Blume–Capel model on the triangular bilayer, with J₁, J₁′, J₂, h and D

The infinite triangular bilayer consists of the integer points (x, y, z) with z = 0 or 1, with metric R² = x² + xy + y² + z². Each site has a spin S = 0 or ±1, and H = Σ J SᵢSⱼ + Σ D Sᵢ² − Σ h Sᵢ, counting each pair once, with couplings labelled by symmetry class.

class | R² | example | pairs per site
1 | 1 | (0,0,0) to (1,0,0), Δz = 0 | 3
1′ | 1 | (0,0,0) to (0,0,1), Δz = ±1 | 1/2
2 | 2 | (0,0,0) to (1,0,1) | 3

Bound the ground-state energy per site, E₀, for (J₁, J₁′, J₂, h, D) = (3, 3, −1, 13, 7), (2, 1, −1, 1, 3), (5, 5, 2, 34, 9) and (20, 19, 12, 32, 15).

With spatial averages M = ⟨S⟩, Q = ⟨S²⟩ and C = ⟨SᵢSⱼ⟩, the energy per site is E = 3J₁C₁ + (1/2)J₁′C₁′ + 3J₂C₂ − hM + DQ. An inequality that holds in every state of a small cluster can be averaged over all the cluster's symmetry images. That makes it a linear constraint on these moments in any configuration, periodic or not. Below, a, b, c, … are the values on a cluster's sites, in order, and brackets give the classes of their pairs. Each step adds a constraint that the last optimum violates, and minimizes E again. The steps were picked from a wider search, with the final certificate known.

For (3, 3, −1, 13, 7), E = −13M + 7Q + 9C₁ + (3/2)C₁′ − 3C₂. Term by term, E ≥ −53/2 at the moments (M, Q, C₁, C₁′, C₂) = (1, 0, −1, −1, 1).
On the site a (0,0,0), the integer N = a has ⟨N⟩ = M and ⟨N²⟩ = Q, so N(N−1) ≥ 0 gives L₁ = −M + Q ≥ 0. It was −1 at the last optimum; now linear programming gives E ≥ −39/2 at (1, 1, −1, −1, 1).
On (0,0,0), (1,0,0) [in class 1], (a+b)(a+b−1) ≥ 0 gives L₂ = −M + Q + C₁ ≥ 0. It was −1; now E ≥ −21/2 at (1, 1, 0, −1, 1).
On (0,0,0), (0,0,1) [in class 1′], (a+b−1)(a+b−2) ≥ 0 gives L₃ = 1 − 3M + Q + C₁′ ≥ 0. It was −2; now E ≥ −47/6 at (1/3, 1, −2/3, −1, 1).
On the sites of L₃, (a+b)(a+b−1) ≥ 0 gives L₄ = −M + Q + C₁′ ≥ 0. It was −1/3; now E ≥ −31/4 at (1/2, 1, −1/2, −1/2, 1).
On the sites of L₃, −a − b + ab ≥ −1 in all 3² states, so L₅ = 1 − 2M + C₁′ ≥ 0. It was −1/2; now E ≥ −15/2 at (1, 1, 0, 1, 1).
On the equilateral triangle a (0,0,0), b (1,0,0), c (0,1,0) [all pairs in class 1], (a+b+c−1)(a+b+c−2) ≥ 0 gives L₆ = 2 − 9M + 3Q + 6C₁ ≥ 0. It was −4; now E ≥ −11/2 at (−1/6, 5/6, −1, −1, 1).
On (0,0,0), (0,1,0), (1,0,1) [ab in class 1; ac, bc in 2], (a+b−c)(a+b−c−1) ≥ 0 gives L₇ = −M + 3Q + 2C₁ − 4C₂ ≥ 0. It was −10/3; now E ≥ −3 at (0, 1, −5/6, −1, 1/3).
On the sites of L₆, (a+b+c)(a+b+c−1) ≥ 0 gives L₈ = −M + Q + 2C₁ ≥ 0. It was −2/3; now E ≥ −8/3 at (1/3, 2/3, −1/6, −1/3, 1/3).
The certificate is E + 8/3 = L₄ + (1/2)L₅ + (13/12)L₆ + (3/4)L₇ + (1/2)L₈, in which no term is negative. From above, a search of periodic cells suggests S = −1 at (0,0,0); S = 0 at (1,0,1), (0,1,1); otherwise S = +1, with periods (1,1,0), (−1,2,0) (6-site cell). Per cell SᵢSⱼ sums to −3 over 18, −1 over 3 and 6 over 18 pairs, which matches the optimum, so E₀ = −8/3.
Relative to the ordering energy (a uniformly random configuration’s energy minus this one’s), 14/3 + 8/3 = 22/3, the gap went 325%, 230%, 107%, 70%, 69%, 66%, 39%, 4.5%, 0, and dropping one constraint reopens it to 4.5% (L₄), 2.3% (L₅), 45% (L₆), 32% (L₇) or 4.5% (L₈). For general couplings the multipliers are (3J₂ + 2D − 3J₁)/2 on L₄, (3J₁ + J₁′ − 3J₂ − 2D)/2 on L₅, (3J₂ + 2h + 2D − 6J₁ − 2J₁′)/12 on L₆, −3J₂/4 on L₇ and (6J₁ + J₁′ − h − D)/2 on L₈. Varying J₂ alone, the proof holds for −5/3 ≤ J₂ ≤ −2/3. Above −2/3 the structure is beaten by S = +1 where x − y + z ≡ 0 mod 3; otherwise S = 0 (6-site cell), with moments (1/3, 1/3, 0, 0, 1/6).

For (2, 1, −1, 1, 3), E = −M + 3Q + 6C₁ + (1/2)C₁′ − 3C₂. With L₁ to L₈, E ≥ −4 at (−1, 1, −1, −1, 1/2).
On the sites of L₂, (a+b)(a+b+1) ≥ 0 gives L₉ = M + Q + C₁ ≥ 0. It was −1; now E ≥ −8/3 at (−1/3, 1, −2/3, −1, 1/2).
On the sites of L₆, (a+b+c)(a+b+c+1) ≥ 0 gives L₁₀ = M + Q + 2C₁ ≥ 0. It was −2/3; now E ≥ −2 at (0, 1, −1/2, −1, 1/2).
On the sites of L₆, ab + ac + bc ≥ −1 in all 3³ states, so L₁₁ = 1 + 3C₁ ≥ 0. It was −1/2; now E ≥ −4/3 at (0, 2/3, −1/3, −2/3, 1/3).
The certificate is E + 4/3 = (1/2)L₄ + (3/4)L₇ + (1/4)L₁₀ + (4/3)L₁₁. Take S = −1 at (0,0,0), (0,1,1); S = +1 at (0,1,0), (0,0,1); otherwise S = 0, with periods (1,1,0), (−1,2,0) (6-site cell). Per cell SᵢSⱼ sums to −6 over 18, −2 over 3 and 6 over 18 pairs, which matches the optimum, so E₀ = −4/3.
Relative to the ordering energy, 2 + 4/3 = 10/3, the gap went 80%, 40%, 20%, 0, and dropping one constraint reopens it to 5.0% (L₄), 60% (L₇), 2.5% (L₁₀) or 20% (L₁₁). The simpler choice of S = −1 where y + z ≡ 0 mod 2; otherwise S = +1 (4-site cell) has moments (0, 1, −1/3, −1, 1/3), so the certificate's nonzero terms are L₇ = 1 and L₁₀ = 1/3, and it lies (3/4)·1 + (1/4)·(1/3) = 5/6 above the lower bound.

For (5, 5, 2, 34, 9), E = −34M + 9Q + 15C₁ + (5/2)C₁′ + 6C₂. With L₁ to L₁₁, E ≥ −37/2 at (1, 1, 2/3, 1, −1).
On the sites of L₇, (a+b+c−1)(a+b+c−2) ≥ 0 gives L₁₂ = 2 − 9M + 3Q + 2C₁ + 4C₂ ≥ 0. It was −20/3; now E ≥ −61/6 at (1/3, 1, −1/3, −1/3, −1/3).
On a (0,0,0), b (1,0,0), c (0,1,0), d (0,0,1), e (1,0,1) [ab, ac, bc, de in 1; ad, be in 1′; ae, bd, cd, ce in 2], N = a+b+c+d+e has ⟨N⟩ = 5M and ⟨N²⟩ = 5Q + 8C₁ + 4C₁′ + 8C₂, so (N−2)(N−3) ≥ 0 gives L₁₃ = 6 − 25M + 5Q + 8C₁ + 4C₁′ + 8C₂ ≥ 0. It was −4; now E ≥ −367/42 at (19/21, 1, 11/21, 17/21, 11/21).
On a (0,0,0), b (1,0,0), c (0,1,0), d (0,0,1), e (1,0,1), f (0,1,1) [ab, ac, bc, de, df, ef in 1; ad, be, cf in 1′; ae, af, bd, bf, cd, ce in 2], N = a+b+c+d+e+f has ⟨N⟩ = 6M and ⟨N²⟩ = 6Q + 12C₁ + 6C₁′ + 12C₂, so (N−3)(N−4) ≥ 0 gives L₁₄ = 2 − 7M + Q + 2C₁ + C₁′ + 2C₂ ≥ 0. It was −3/7; now E ≥ −49/6 at (1/2, 1/2, 1/6, 1/3, 1/6).
The certificate is E + 49/6 = (3/4)L₁ + (19/12)L₆ + (1/4)L₁₂ + (1/4)L₁₃ + (3/2)L₁₄. Take S = +1 at (0,0,0), (0,0,1), (1,0,1); otherwise S = 0, with periods (1,1,0), (−1,2,0) (6-site cell). Per cell SᵢSⱼ sums to 3 over 18, 1 over 3 and 3 over 18 pairs, which matches the optimum, so E₀ = −49/6.
Relative to the ordering energy, 6 + 49/6 = 85/6, the gap went 73%, 14%, 4.0%, 0, and dropping one constraint reopens it to 0.88% (L₁), 18% (L₆), 2.4% (L₁₂), 1.2% (L₁₃) or 4.0% (L₁₄). For general couplings the multipliers are (J₁′ + h + 3D − 9J₁ − 9J₂)/4 on L₁, (6J₁ − J₁′ − 3J₂)/12 on L₆, (3J₂ − J₁′)/4 on L₁₂, (3J₁ + J₁′ + 3J₂ − h + D)/4 on L₁₃ and (2h − 6J₁ − J₁′ − 6J₂ − 2D)/2 on L₁₄. Varying h alone, the proof holds for 65/2 ≤ h ≤ 35. Above 35 the structure is beaten by S = 0 where x − y ≡ 0 mod 3; otherwise S = +1 (6-site cell), with moments (2/3, 2/3, 1/3, 2/3, 1/3).

For (20, 19, 12, 32, 15), E = −32M + 15Q + 60C₁ + (19/2)C₁′ + 36C₂. With L₁ to L₁₄, E ≥ −4243/90 at (−8/45, 38/45, −1/3, −1, −1).
On the sites of L₇, ab + ac + bc ≥ −1 in all 3³ states, so L₁₅ = 1 + C₁ + 2C₂ ≥ 0. It was −4/3; now E ≥ −442/15 at (1/15, 11/15, −1/3, −2/3, −1/3).
On the sites of L₁₄, N = a+b+c+d+e+f has ⟨N⟩ = 6M and ⟨N²⟩ = 6Q + 12C₁ + 6C₁′ + 12C₂, so N(N−1) ≥ 0 gives L₁₆ = −M + Q + 2C₁ + C₁′ + 2C₂ ≥ 0. It was −4/3; now E ≥ −64/3 at (1/3, 1, −1/3, 2/3, −1/3).
On the sites of L₁₄, N = a+b+c+d+e+f has ⟨N⟩ = 6M and ⟨N²⟩ = 6Q + 12C₁ + 6C₁′ + 12C₂, so (N−1)(N−2) ≥ 0 gives L₁₇ = 1 − 9M + 3Q + 6C₁ + 3C₁′ + 6C₂ ≥ 0. It was −1; now E ≥ −37/2 at (1/6, 5/6, −1/3, 2/3, −1/3).
The certificate is E + 37/2 = (11/2)L₈ + (43/6)L₁₁ + (17/2)L₁₅ + L₁₆ + (17/6)L₁₇. Take S = 0 at (0,0,0); S = −1 at (0,1,0), (0,1,1); otherwise S = +1, with periods (1,1,0), (−1,2,0) (6-site cell). Per cell SᵢSⱼ sums to −6 over 18, 2 over 3 and −6 over 18 pairs, which matches the optimum, so E₀ = −37/2.
Relative to the ordering energy, 10 + 37/2 = 57/2, the gap went 101%, 38%, 9.9%, 0, and dropping one constraint reopens it to 6.4% (L₈), 6.3% (L₁₁), 12% (L₁₅), 1.2% (L₁₆) or 9.9% (L₁₇). As M = 1/6 + (1/2)L₁₆ − (1/6)L₁₇, any configuration within ε of E₀ has 1/6 − (1/17)ε ≤ M ≤ 1/6 + (1/2)ε.

The searches whose results were kept took 0.08 s, with candidate clusters and inequalities already listed.